Which operators carry a lower bound: 6 electrons in 5 orbitals of thietane with its S–C4 bond stretched to 2.60 Å

Thietane (C₃H₆S, SMILES C1CSC1, with its heavy atoms numbered from the left), with its S–C4 bond stretched from 1.83 to 2.60 Å. Bond lengths in Å: C4–H9 1.08. We keep 6 electrons in 5 atom-centred combinations of RHF/6-31G orbitals, and freeze the other 34. They are 1 = sp(C4→H9), 2 = s(H9), 3 = p(S→C4), 4 = p(C4→S), 5 = p(S).

Let a_p and b_p remove an up and a down electron from orbital p, and E_pq = a_p†a_q + b_p†b_q. Then H = Σ h_pq E_pq + ½ Σ (pq|rs) (E_pq E_rs − δ_qr E_ps) is defined by these rounded integrals, with h_pq = h_qp and (pq|rs) = (qp|rs) = (rs|pq). Any others are set to zero. That can drop small repulsion integrals, apart from their mean field, which we add to h. With that and the rounding, this H is only a model of the active space. Energies are in millihartree.
h11 = −2095, h22 = −1756, h33 = −1931, h44 = −1935, h55 = −1833, h12 = −450, h13 = −14, h14 = −93, h15 = 3, h23 = −13, h24 = −30, h25 = 2, h34 = −68, h35 = 6, h45 = 3
(11|11) = 812, (11|22) = 502, (11|33) = 224, (11|44) = 607, (11|55) = 190, (22|22) = 829, (22|33) = 194, (22|44) = 375, (22|55) = 173, (33|33) = 477, (33|44) = 247, (33|55) = 413, (44|44) = 606, (44|55) = 206, (55|55) = 461
(12|12) = 14, (14|14) = 68, (24|24) = 5, (34|34) = 6, (35|35) = 28
(11|12) = 5, (11|14) = 6, (11|15) = 7, (11|34) = −19, (11|35) = −2, (22|12) = 26, (22|13) = 2, (22|14) = 6, (22|15) = 3, (22|23) = −6, (22|24) = −6, (22|25) = 2, (22|34) = −2, (22|35) = −7, (22|45) = −3, (33|14) = 21, (33|15) = −2, (33|24) = 7, (33|34) = 2, (44|12) = −10, (44|14) = 16, (44|15) = 3, (44|24) = 4, (44|34) = −11, (44|35) = 2, (55|14) = 14, (55|24) = 6, (55|34) = −2
(12|34) = 2, (13|14) = −5, (14|23) = 2, (14|24) = 3, (14|34) = 5, (14|35) = −2

E₀ is the lowest energy of this finite-basis H for 6 electrons with total spin 0. ⟨H⟩ is linear in the moments γ_pq = ⟨E_pq⟩ and Γ(pq|rs) = ⟨E_pq E_rs⟩ − δ_qr γ_ps, the spin-free one- and two-electron reduced density matrices (RDMs). As H is real, we can take the state to be real, with γ_pq = γ_qp and Γ(pq|rs) = Γ(rs|pq) = Γ(qp|sr). Minimizing ⟨H⟩ over all values of the moments that meet a chosen set of necessary conditions is a semidefinite program, and gives a lower bound (the variational 2-RDM method, or bootstrap).

Our operators are the excitations E_pq, the triplet excitations M_pq = √6 b_p†a_q, the singlet pairs S_pq = b_q a_p + b_p a_q, the triplet pairs T_pq = √6 a_q a_p, the hole pairs S† and T†, and c_p = √2 a_p and c†. The square roots only clear fractions. Averaging a state over all directions of its spin leaves γ and Γ unchanged, so we always do so, for trial states too. Then γ and Γ determine the averages of our operators' products. Normal ordering gives
⟨M_pq†M_rs⟩ = 3δ_pr γ_qs − Γ(qp|rs) − 2Γ(qs|rp)
⟨S_pq†S_rs⟩ = Γ(pr|qs) + Γ(ps|qr)
⟨T_pq†T_rs⟩ = Γ(pr|qs) − Γ(ps|qr)
For holes, add 2δ_pq w_rs + 2δ_rs w_pq − δ_ps w_rq − δ_rq w_ps to each Γ(pq|rs), where w = δ − γ.

The N-representability conditions that we impose are:
- Sum rules, two for the number of electrons and one for the total spin: R = Σ γ_pp − 6, R_pq = Σ_r Γ(pq|rr) − 5γ_pq and V_pq = Σ_r Γ(pr|rq) + γ_pq are zero.
- Box bounds: 0 ≤ γ_pp ≤ 2, 0 ≤ Γ(pp|qq) ≤ 4, and any other γ is within ±1 and Γ within ±2.
- ⟨A†A⟩ ≥ 0 for each single operator A above.
- The square O†O has ⟨O†O⟩ ≥ 0 for every real combination O of the operators in a chosen basis, so that their moment matrix ⟨A†B⟩ is positive semidefinite. It has a block for each type of operator, and the constant 1 counts as type E. Complete blocks give the P (S, T), Q (S†, T†) and G (E, M) conditions.

This H is small enough to diagonalize, so we do that first. To make a trial state, we take the main kets of the exact lowest state, and optimize and round their amplitudes. This trial state, which we don't normalize, gives an upper bound. In its kets, pq creates the singlet pair a_p†b_q† + a_q†b_p†, and pp creates a_p†b_p†.
ψ = 50|12 34 55⟩ + 47|11 33 55⟩ + 46|11 34 55⟩ + 42|12 33 55⟩ + 36|22 34 55⟩ + 27|22 33 55⟩ + 16|12 44 55⟩ + 14|11 44 55⟩ + 13|22 44 55⟩ + 3|14 23 55⟩ − 3|33 44 55⟩
Its energy is U ≈ −7717.511, and its correlation energy, counted from the determinant of its most occupied natural orbitals, is 53. The orbitals hold 1.13, 0.87, 1.24, 0.76 and 2.00 electrons. By the gap we mean U minus the lower bound, and by a gain or loss a rise or fall of the lower bound. We also use E₀ to judge our progress and decide when to stop.

We start with all 111 operators in the basis. The bound is then −7720.222, and the gap is 2.711. Adding the T1 and T2 conditions as well, ⟨O†O + OO†⟩ ≥ 0 for every cubic O, would leave 0.571. The question is which of our operators the bound needs, if we let the gap grow to a limit of about 15. Choices are made before rounding, and ties or very near ties are broken arbitrarily. Gains, losses and computed bounds follow from the rounded gaps, so a very small gain or loss shows as zero. Moments, matrix entries, weights and other diagnostics are each rounded from unrounded values, so they can disagree in the last digits, or show as zero when small. Numbers are computed in floating point unless they are called proved. Proved bounds are rounded outwards, and the windows between them come from the printed numbers, as do percentages. By the minimizer we mean the optimal moments, taken near their analytic centre if they aren't unique.

Leaving aside the smallest blocks:
block | operators | gap without it | gap with no other block
E | 26 | 38.8 | 60.0
M | 25 | 4.41 | 106.7
S | 15 | 3.48 | 755
S† | 15 | 5.00 | 542
T | 10 | 2.711 | 1278
T† | 10 | 2.779 | 1228

The dual solution is a certificate: it writes ⟨H⟩ as the bound plus nonnegative terms, such as weighted squares. A term's slack is its value in ψ, so the slacks add up to the gap and show where the bound, or ψ, falls short. In a tight certificate, an operator's square can therefore have a large weight only if the operator nearly annihilates ψ. A certificate's split into squares isn't unique, so squares that we quote in different places can come from different splits.

These are some of the certificate's main squares:
weight | operator | slack
290 | E22 + 0.42 E12 − 0.33 E21 − 0.96 + … | 0.46
263 | E11 − 0.48 E12 + 0.35 E44 − 1.15 + … | 0.35
73 | S12† + 0.76 S11† + 0.48 S22† + 0.14 S44† + … | 0.11
54 | S33† + 0.44 S34† − 0.18 S45† + 0.13 S44† + … | 0.09
46 | M11 + 0.66 M21 + 0.36 M43 − 0.3 M12 + … | 0.31
28 | M12 + 0.84 M22 + 0.54 M43 + 0.42 M33 + … | 0.15
20 | S23† + 0.91 S13† + 0.87 S14† + 0.72 S24† + … | 0.13
18 | E41 + 0.77 E32 − 0.71 E14 − 0.66 E42 + … | 0.44
The operator E22 − 0.9 E21 takes an electron from the antibonding combination of s(H9) and sp(C4→H9), φ2 − 0.9φ1 (where φ_p is orbital p), which holds only 0.017 electrons. So its square averages to only 0.051 in ψ, against 1.2 for E22 alone.
The operator E11 − 1.1 E12 takes an electron from the antibonding combination of sp(C4→H9) and s(H9), φ1 − 1.1φ2, which holds only 0.018 electrons. So its square averages to only 0.048 in ψ, against 1.7 for E11 alone.
The operator S12† + 0.9 S22† puts an electron into the bonding combination of sp(C4→H9) and s(H9), φ1 + 0.9φ2, which already holds 1.98 electrons. So its square averages to only 0.021 in ψ, against 1.1 for S12† alone.

Losses from leaving out sum rules instead: the R_pp → 0.000; the other R_pq → 0.000; the spin rules → 0.054; all but R → 0.54.

We first remove the whole of blocks T, c and c†, which leaves a gap of 2.711. We then try removing each operator in turn, and drop E25, E52, E55, M15, M25, M31, M32, M35, M42, M45, M51, M52, M53, M54, M55, S15, S25, S35, S45, S55, S15†, S45†, T15†, T24† and T25†, which add little. That leaves a gap of 2.788. From here we remove one operator at a time. Removing an operator is like adding an infinite ε to its diagonal entry in the moment matrix. As ε grows, the bound falls at the rate Z, the operator's diagonal entry in the certificate's Gram matrix. But Z shrinks as other operators take over, at first over the range r = −Z/(dZ/dε). So Zr is a rough guide to the loss. It is usually too low, and far too low if the others can't take over fully. One extra solve gives Z and r for every operator, from the interior-point solver's Hessian on the central path at a barrier weight of gap/200. The first time, we try every removal by solving again. After that we try the four with the least Zr, five at random, and those that lost least when last tried. We take the one that loses least, and the tables show it with a random sample of the others that we tried.

Next we remove these, with the gap after each: M41 → 2.793; M14 → 2.805; M24 → 2.805; S22 → 2.813; M13 → 2.830; S23 → 2.841; S13 → 2.843; S14 → 2.845; M23 → 2.860; S33 → 2.878.

With 56 operators left, the gap is 2.878. We try 11 removals, and show 6.
operator | Z | r | Zr | loss
E13 | 14 | 0.023 | 0.32 | 0.66
E54 | 2.1 | 0.010 | 0.021 | 0.18
S24 | 0.12 | 0.30 | 0.036 | 0.046
S13† | 11 | 0.024 | 0.26 | 0.26
S25† | 8.4 | 0.0026 | 0.022 | 8.05
T14† | 0.088 | 0.40 | 0.035 | 0.057
We remove S24, which takes a singlet pair from s(H9) and p(C4→S).
The new minimizer has Γ(24|44) = 0.013 (0.000 in ψ; coefficient 8 in ⟨H⟩, counting every term with this moment) and Γ(44|44) = 0.0735 (0.0750 in ψ). For A = S44, B = S34, C = S24 and D = S11,
⟨A†A⟩ = 2Γ(44|44) = 0.14710
⟨A†B⟩ = 2Γ(34|44) = 0.44603, ⟨B†B⟩ = Γ(33|44) + Γ(34|43) = 1.3893
⟨A†C⟩ = 2Γ(24|44) = 0.0256, ⟨B†C⟩ = Γ(23|44) + Γ(24|43) = −0.0084, ⟨C†C⟩ = Γ(22|44) + Γ(24|42) = 0.400
⟨A†D⟩ = 2Γ(14|14) = −0.0321, ⟨B†D⟩ = 2Γ(13|14) = 0.058, ⟨C†D⟩ = 2Γ(12|14) = 0.011, ⟨D†D⟩ = 2Γ(11|11) = 1.11
So O = A − 0.32B − 0.07C + 0.05D has ⟨O†O⟩ = −0.00046, against 0.0037 in ψ.

With 55 operators left, the gap is 2.924. We try 13 removals, and show 8.
operator | Z | r | Zr | loss
E12 | 112 | 0.078 | 8.7 | 10.66
M33 | 11 | 0.016 | 0.18 | 0.26
M44 | 6.7 | 0.029 | 0.19 | 0.11
S14† | 18 | 0.012 | 0.22 | 0.24
S25† | 8.6 | 0.0026 | 0.022 | 8.04
S44† | 10 | 0.013 | 0.13 | 1.38
T14† | 0.10 | 0.36 | 0.036 | 0.053
T45† | 96 | 0.0028 | 0.27 | 0.24
We remove T14†, which puts a triplet pair into sp(C4→H9) and p(C4→S).
The new minimizer has γ15 = −0.013 (0.000 in ψ; coefficient 6 in ⟨H⟩). For A = T35†, B = T12†, C = T13† and D = T14†,
⟨A†A⟩ = 6 − 3γ33 − 3γ55 + Γ(33|55) − Γ(35|53) = 0.0001
⟨A†B⟩ = Γ(13|25) − Γ(15|23) = 0.0001, ⟨B†B⟩ = 6 − 3γ11 − 3γ22 + Γ(11|22) − Γ(12|21) = 0.0024
⟨A†C⟩ = 3γ15 + Γ(13|35) − Γ(15|33) = −0.011, ⟨B†C⟩ = −3γ23 + Γ(11|23) − Γ(12|31) = −0.013, ⟨C†C⟩ = 6 − 3γ11 − 3γ33 + Γ(11|33) − Γ(13|31) = 0.99
⟨A†D⟩ = Γ(13|45) − Γ(15|43) = −0.016, ⟨B†D⟩ = −3γ24 + Γ(11|24) − Γ(12|41) = −0.016, ⟨C†D⟩ = −3γ34 + Γ(11|34) − Γ(13|41) = −1.05, ⟨D†D⟩ = 6 − 3γ11 − 3γ44 + Γ(11|44) − Γ(14|41) = 1.60
So O = A + 0.6B + 0.1C + 0.1D has ⟨O†O⟩ = −0.0029, against 0.0062 in ψ.

Next we remove T23†, which leaves a gap of 3.06.

With 53 operators left, the gap is 3.06. We try 10 removals, and show 8.
operator | Z | r | Zr | loss
E23 | 18 | 0.017 | 0.31 | 1.81
E35 | 0.16 | 0.22 | 0.035 | 0.21
E54 | 2.6 | 0.017 | 0.044 | 0.54
M22 | 25 | 0.0054 | 0.14 | 0.24
M44 | 7.3 | 0.030 | 0.22 | 0.14
S23† | 11 | 0.020 | 0.22 | 0.19
S25† | 8.7 | 0.0029 | 0.025 | 8.19
S35† | 78 | 0.00082 | 0.064 | 0.08
We remove S35†, which puts a singlet pair into p(S→C4) and p(S).
The new minimizer has Γ(33|55) = 2.464 (2.474 in ψ) and Γ(13|35) = 0.022 (0.000 in ψ; coefficient 0 in ⟨H⟩). For A = S35†, B = S13† and C = S14†,
⟨A†A⟩ = 2 − γ33 − γ55 + Γ(33|55) + Γ(35|53) = 0
⟨A†B⟩ = −γ15 + Γ(13|35) + Γ(15|33) = 0.024, ⟨B†B⟩ = 2 − γ11 − γ33 + Γ(11|33) + Γ(13|31) = 0.40
⟨A†C⟩ = Γ(13|45) + Γ(15|43) = −0.005, ⟨B†C⟩ = −γ34 + Γ(11|34) + Γ(13|41) = −0.368, ⟨C†C⟩ = 2 − γ11 − γ44 + Γ(11|44) + Γ(14|41) = 0.46
So O = A − 0.2B − 0.13C has ⟨O†O⟩ = −0.0037, against 0.0043 in ψ.

With 52 operators left, the gap is 3.14. We try 12 removals, and show 9.
operator | Z | r | Zr | loss
E22 | 352 | 0.0058 | 2.0 | 44.2
E33 | 7.9 | 0.0062 | 0.049 | 0.21
E35 | 0.16 | 0.26 | 0.042 | 0.24
M11 | 59 | 0.012 | 0.71 | 0.68
M43 | 5.3 | 0.017 | 0.090 | 0.08
M44 | 7.2 | 0.031 | 0.22 | 0.13
S34 | 1.6 | 0.11 | 0.18 | 0.59
S44† | 10 | 0.015 | 0.15 | 1.45
T12† | 6.8 | 0.0084 | 0.057 | 0.17
We remove M43, which moves an electron from p(S→C4) to p(C4→S) and flips its spin.
The new minimizer has Γ(13|31) = −0.662 (−0.677 in ψ; coefficient 0 in ⟨H⟩) and Γ(11|22) = 0.581 (0.571 in ψ). For A = M11, B = M21, C = M43 and D = M33,
⟨A†A⟩ = 3γ11 − 3Γ(11|11) = 1.7428
⟨A†B⟩ = −3Γ(11|12) = −1.6980, ⟨B†B⟩ = 3γ11 − 2Γ(11|22) − Γ(12|21) = 1.6650
⟨A†C⟩ = −Γ(11|34) − 2Γ(13|41) = 0.0275, ⟨B†C⟩ = −Γ(12|43) − 2Γ(13|42) = 0.0448, ⟨C†C⟩ = 3γ33 − 2Γ(33|44) − Γ(34|43) = 1.613
⟨A†D⟩ = −Γ(11|33) − 2Γ(13|31) = −0.1088, ⟨B†D⟩ = −Γ(12|33) − 2Γ(13|32) = 0.0074, ⟨C†D⟩ = −3Γ(33|34) = −1.8266, ⟨D†D⟩ = 3γ33 − 3Γ(33|33) = 2.084
So O = A + B + 0.9C + 0.83D has ⟨O†O⟩ = −0.013, against 0.014 in ψ.

With 51 operators left, the gap is 3.22. We try 14 removals, and show 6.
operator | Z | r | Zr | loss
E35 | 0.15 | 0.25 | 0.038 | 0.26
E42 | 17 | 0.017 | 0.29 | 0.32
E43 | 4.2 | 0.24 | 1.0 | 3.10
E53 | 8.3 | 0.010 | 0.083 | 0.69
S12 | 9.2 | 0.012 | 0.11 | 0.70
T13† | 0.062 | 1.1 | 0.068 | 0.07
We remove T13†, which puts a triplet pair into sp(C4→H9) and p(S→C4). That makes the constant matter more: its loss rises from 1.42 to 2.03.
The new minimizer has γ34 = 0.830 (0.836 in ψ; coefficient −136 in ⟨H⟩) and γ44 = 0.769 (0.764 in ψ). For A = T35†, B = T45† and C = T13†,
⟨A†A⟩ = 6 − 3γ33 − 3γ55 + Γ(33|55) − Γ(35|53) = 0
⟨A†B⟩ = −3γ34 + Γ(34|55) − Γ(35|54) = 0, ⟨B†B⟩ = 6 − 3γ44 − 3γ55 + Γ(44|55) − Γ(45|54) = 0
⟨A†C⟩ = 3γ15 + Γ(13|35) − Γ(15|33) = −0.021, ⟨B†C⟩ = Γ(14|35) − Γ(15|34) = 0.022, ⟨C†C⟩ = 6 − 3γ11 − 3γ33 + Γ(11|33) − Γ(13|31) = 0.98
So O = A − B + 0.04C has ⟨O†O⟩ = −0.0019, against 0.0016 in ψ.

With 50 operators left, the gap is 3.29. We try 10 removals, and show 8.
operator | Z | r | Zr | loss
E35 | 0.15 | 0.23 | 0.035 | 0.26
E43 | 4.2 | 0.23 | 1.0 | 3.55
E45 | 0.10 | 0.36 | 0.036 | 0.12
E53 | 7.8 | 0.010 | 0.078 | 0.94
S23† | 5.9 | 0.036 | 0.21 | 0.13
S25† | 13 | 0.0034 | 0.044 | 8.35
S55† | 74 | 0.0058 | 0.43 | 2.90
T45† | 48 | 0.00093 | 0.045 | 0.25
We remove E45, which moves an electron from p(S) to p(C4→S). That makes the constant matter more: its loss rises from 2.03 to 3.40.

Next we remove S23†, which leaves a gap of 3.53.

With 48 operators left, the gap is 3.53. We try 10 removals, and show 7.
operator | Z | r | Zr | loss
E32 | 19 | 0.012 | 0.23 | 1.37
S11 | 10 | 0.013 | 0.13 | 0.73
S14† | 3.1 | 0.0089 | 0.028 | 0.06
S24† | 2.1 | 0.020 | 0.042 | 0.05
S25† | 27 | 0.0091 | 0.25 | 8.65
T35† | 92 | 0.00057 | 0.052 | 0.26
T45† | 43 | 0.0011 | 0.047 | 0.25
We remove S24†, which puts a singlet pair into s(H9) and p(C4→S).
The new minimizer has Γ(14|44) = 0.012 (0.000 in ψ; coefficient 32 in ⟨H⟩) and Γ(24|44) = 0.014 (0.000 in ψ; coefficient 8 in ⟨H⟩). For A = S33†, B = S14†, C = S24† and D = S44†,
⟨A†A⟩ = 4 − 4γ33 + 2Γ(33|33) = 0.1407
⟨A†B⟩ = 2Γ(13|43) = 0.0062, ⟨B†B⟩ = 2 − γ11 − γ44 + Γ(11|44) + Γ(14|41) = 0.463
⟨A†C⟩ = 2Γ(23|43) = −0.0089, ⟨B†C⟩ = −γ12 + Γ(12|44) + Γ(14|42) = −0.5922, ⟨C†C⟩ = 2 − γ22 − γ44 + Γ(22|44) + Γ(24|42) = 0.767
⟨A†D⟩ = 2Γ(34|34) = 0.3858, ⟨B†D⟩ = −2γ14 + 2Γ(14|44) = 0.010, ⟨C†D⟩ = −2γ24 + 2Γ(24|44) = 0.023, ⟨D†D⟩ = 4 − 4γ44 + 2Γ(44|44) = 1.071
So O = A + 0.7B + 0.6C − 0.4D has ⟨O†O⟩ = −0.010, against 0.013 in ψ.

Next we remove S13†, which leaves a gap of 3.66.

With 46 operators left, the gap is 3.66. We try 15 removals, and show 7.
operator | Z | r | Zr | loss
E13 | 9.2 | 0.028 | 0.26 | 4.39
E31 | 11 | 0.043 | 0.47 | 4.04
M22 | 17 | 0.0072 | 0.12 | 0.15
M33 | 2.2 | 0.044 | 0.10 | 0.13
S22† | 8.3 | 0.012 | 0.10 | 0.18
T12† | 8.4 | 0.013 | 0.11 | 0.26
T35† | 89 | 0.00060 | 0.053 | 0.28
We remove M33, which flips the spin in p(S→C4).
The new minimizer has Γ(11|22) = 0.581 (0.571 in ψ) and Γ(24|42) = −0.295 (−0.307 in ψ; coefficient 5 in ⟨H⟩). For A = M12, B = M22, C = M33 and D = M44,
⟨A†A⟩ = 3γ22 − 2Γ(11|22) − Γ(12|21) = 0.8446
⟨A†B⟩ = −3Γ(12|22) = −1.2116, ⟨B†B⟩ = 3γ22 − 3Γ(22|22) = 1.746
⟨A†C⟩ = −Γ(12|33) − 2Γ(13|32) = −0.0035, ⟨B†C⟩ = −Γ(22|33) − 2Γ(23|32) = 0.097, ⟨C†C⟩ = 3γ33 − 3Γ(33|33) = 2.080
⟨A†D⟩ = −Γ(12|44) − 2Γ(14|42) = −0.0121, ⟨B†D⟩ = −Γ(22|44) − 2Γ(24|42) = −0.101, ⟨C†D⟩ = −Γ(33|44) − 2Γ(34|43) = −2.073, ⟨D†D⟩ = 3γ44 − 3Γ(44|44) = 2.085
So O = A + 0.7B + 0.6C + 0.6D has ⟨O†O⟩ = −0.011, against 0.0078 in ψ.

With 45 operators left, the gap is 3.79. We try 11 removals, and show 7.
operator | Z | r | Zr | loss
E35 | 0.070 | 1.0 | 0.070 | 0.35
E54 | 8.5 | 0.025 | 0.21 | 13.32
M22 | 11 | 0.0090 | 0.10 | 0.06
S34 | 1.4 | 0.10 | 0.14 | 0.52
S12† | 33 | 0.015 | 0.50 | 1.82
S14† | 0.22 | 0.74 | 0.16 | 0.19
T45† | 43 | 0.0012 | 0.052 | 0.31
We remove M22, which flips the spin in s(H9).
The new minimizer has Γ(23|42) = −0.339 (−0.350 in ψ; coefficient 0 in ⟨H⟩) and Γ(33|44) = 0.705 (0.690 in ψ). For A = M12, B = M34, C = M22 and D = M44,
⟨A†A⟩ = 3γ22 − 2Γ(11|22) − Γ(12|21) = 0.8399
⟨A†B⟩ = −Γ(12|43) − 2Γ(13|42) = 0.0394, ⟨B†B⟩ = 3γ44 − 2Γ(33|44) − Γ(34|43) = 0.2140
⟨A†C⟩ = −3Γ(12|22) = −1.2125, ⟨B†C⟩ = −Γ(22|34) − 2Γ(23|42) = −0.0287, ⟨C†C⟩ = 3γ22 − 3Γ(22|22) = 1.750
⟨A†D⟩ = −Γ(12|44) − 2Γ(14|42) = −0.012, ⟨B†D⟩ = −3Γ(34|44) = −0.665, ⟨C†D⟩ = −Γ(22|44) − 2Γ(24|42) = −0.091, ⟨D†D⟩ = 3γ44 − 3Γ(44|44) = 2.084
So O = A + 0.9B + 0.7C + 0.3D has ⟨O†O⟩ = −0.0090, against 0.0058 in ψ.

Next we remove these, with the gap after each: S22† → 4.01; M44 → 4.16.

With 42 operators left, the gap is 4.16. We try 8 removals, and show 6.
operator | Z | r | Zr | loss
E12 | 118 | 0.12 | 14 | 71.6
M21 | 23 | 0.17 | 3.9 | 11.68
T12† | 3.5 | 0.027 | 0.095 | 0.20
T34† | 59 | 0.0044 | 0.26 | 0.24
T35† | 90 | 0.00071 | 0.064 | 0.58
T45† | 35 | 0.0017 | 0.060 | 0.58
We remove T12†, which puts a triplet pair into sp(C4→H9) and s(H9).

With 41 operators left, the gap is 4.36. We try 10 removals, and show 7.
operator | Z | r | Zr | loss
E33 | 21 | 0.014 | 0.29 | 32.2
E34 | 27 | 0.58 | 16 | 11.28
E51 | 7.9 | 0.036 | 0.28 | 4.59
S14† | 0.19 | 0.53 | 0.10 | 0.17
T34† | 37 | 0.0011 | 0.041 | 0.04
T35† | 91 | 0.00079 | 0.072 | 0.64
T45† | 33 | 0.0020 | 0.066 | 0.62
We remove T34†, which puts a triplet pair into p(S→C4) and p(C4→S).

With 40 operators left, the gap is 4.40. We try 11 removals, and show 8.
operator | Z | r | Zr | loss
1 | 1656 | 0.0019 | 3.1 | 23.27
E14 | 65 | 0.081 | 5.3 | 16.93
E35 | 0.10 | 1.1 | 0.11 | 0.43
E41 | 58 | 0.17 | 10 | 8.58
E44 | 102 | 0.021 | 2.1 | 124.4
S34 | 5.1 | 0.88 | 4.5 | 3.31
S14† | 0.17 | 0.54 | 0.092 | 0.13
T35† | 91 | 0.00083 | 0.076 | 0.62
We remove S14†, which puts a singlet pair into sp(C4→H9) and p(C4→S).

With 39 operators left, the gap is 4.53. We try 9 removals, and show 6.
operator | Z | r | Zr | loss
E24 | 32 | 0.14 | 4.5 | 36.5
E35 | 0.10 | 1.0 | 0.10 | 0.39
M11 | 81 | 0.38 | 31 | 21.65
S12 | 17 | 0.011 | 0.19 | 0.59
S25† | 8.2 | 0.017 | 0.14 | 8.68
T35† | 91 | 0.00078 | 0.071 | 0.61
We remove E35, which moves an electron from p(S) to p(S→C4).

With 38 operators left, the gap is 4.92. We try 9 removals, and show 8.
operator | Z | r | Zr | loss
E12 | 117 | 0.11 | 13 | 76.9
E15 | 0.22 | 2.0 | 0.44 | 5.04
E21 | 60 | 0.56 | 34 | 29.7
S12 | 16 | 0.011 | 0.18 | 0.58
S11† | 23 | 0.027 | 0.62 | 1.80
S34† | 11 | 0.34 | 3.7 | 11.04
T35† | 90 | 0.00088 | 0.079 | 0.69
T45† | 31 | 0.0022 | 0.068 | 0.69
We remove S12, which takes a singlet pair from sp(C4→H9) and s(H9). That makes E11 matter more: its loss rises from 102.5 to 140.1.

Next we remove these, with the gap after each: T35† → 6.03; T45† → 6.03; S11 → 6.64.

With 34 operators left, the gap is 6.64. We try 15 removals, and show 7.
operator | Z | r | Zr | loss
E23 | 7.7 | 0.066 | 0.51 | 14.91
E32 | 10 | 0.053 | 0.53 | 4.03
E54 | 11 | 0.12 | 1.3 | 21.59
S34 | 4.3 | 0.92 | 4.0 | 2.95
S11† | 35 | 0.043 | 1.5 | 4.56
S12† | 17 | 0.081 | 1.4 | 3.93
S44† | 8.0 | 0.14 | 1.1 | 8.16
We remove S34, which takes a singlet pair from p(S→C4) and p(C4→S).

Next we remove these, with the gap after each: S44 → 9.59; M34 → 12.45.

Every removal that we try now would take the gap past our limit, so we stop. A check of all the removals shows that the cheapest, of S12†, would raise it to 15.48. We end with these 31 operators, for which the bound is −7729.96 and the gap is 12.45:
Block E: all but E25, E35, E45, E52 and E55
Block M: M11, M12, M21
Block S†: S11†, S12†, S25†, S33†, S34†, S44†, S55†

Losses don't add. Two operators that can stand in for each other lose more together than the sum, and two that need each other lose less. We try a random 40 of the 347 pairs that share an orbital or a block. These are the three that lose most relative to the sum, the two that lose least, and three more at random:
A | B | without A | without B | without both
1 | E33 | 27.5 | 34.3 | 132.4
E12 | E44 | 136.2 | 165.3 | 243.9
E21 | S25† | 30.6 | 9.39 | 42.7
E22 | M21 | 301 | 13.34 | 301
E23 | E54 | 15.35 | 25.8 | 36.0
E24 | E42 | 35.1 | 22.6 | 115.1
E31 | E32 | 13.21 | 9.26 | 22.8
E34 | S34† | 20.0 | 18.1 | 75.8

The sum-of-squares certificate for the conditions that we chose, rounded to rational numbers and verified in exact arithmetic, proves E₀ ≥ −7729.96. These are some of its main squares:
weight | operator | slack
396 | E11 − 0.35 E12 + 0.32 E44 − 1.38 + … | 1.9
284 | E22 + 0.49 E12 − 0.34 E21 − 0.89 + … | 0.7
96 | E44 + 0.48 E34 − 0.42 E33 − 0.42 + … | 1.9
76 | M11 + 0.64 M21 − 0.56 M12 | 0.7
57 | S11† + 0.69 S12† + 0.22 S44† + 0.12 S34† + … | 0.5
51 | E41 − 0.99 E42 − 0.35 E32 + 0.21 E31 + … | 2.7
The operator E12 − 0.9 E11 takes an electron from the antibonding combination of s(H9) and sp(C4→H9), φ2 − 0.9φ1, which holds only 0.017 electrons. So its square averages to only 0.040 in ψ, against 1.4 for E12 alone.

With the trial state, we have proved −7729.96 ≤ E₀ ≤ −7717.51, a window of 12.45, or 23% of ψ's correlation energy. Our earlier diagonalization gave E₀ ≈ −7718.08, so the lower bound is off by 11.88 and the upper by 0.57.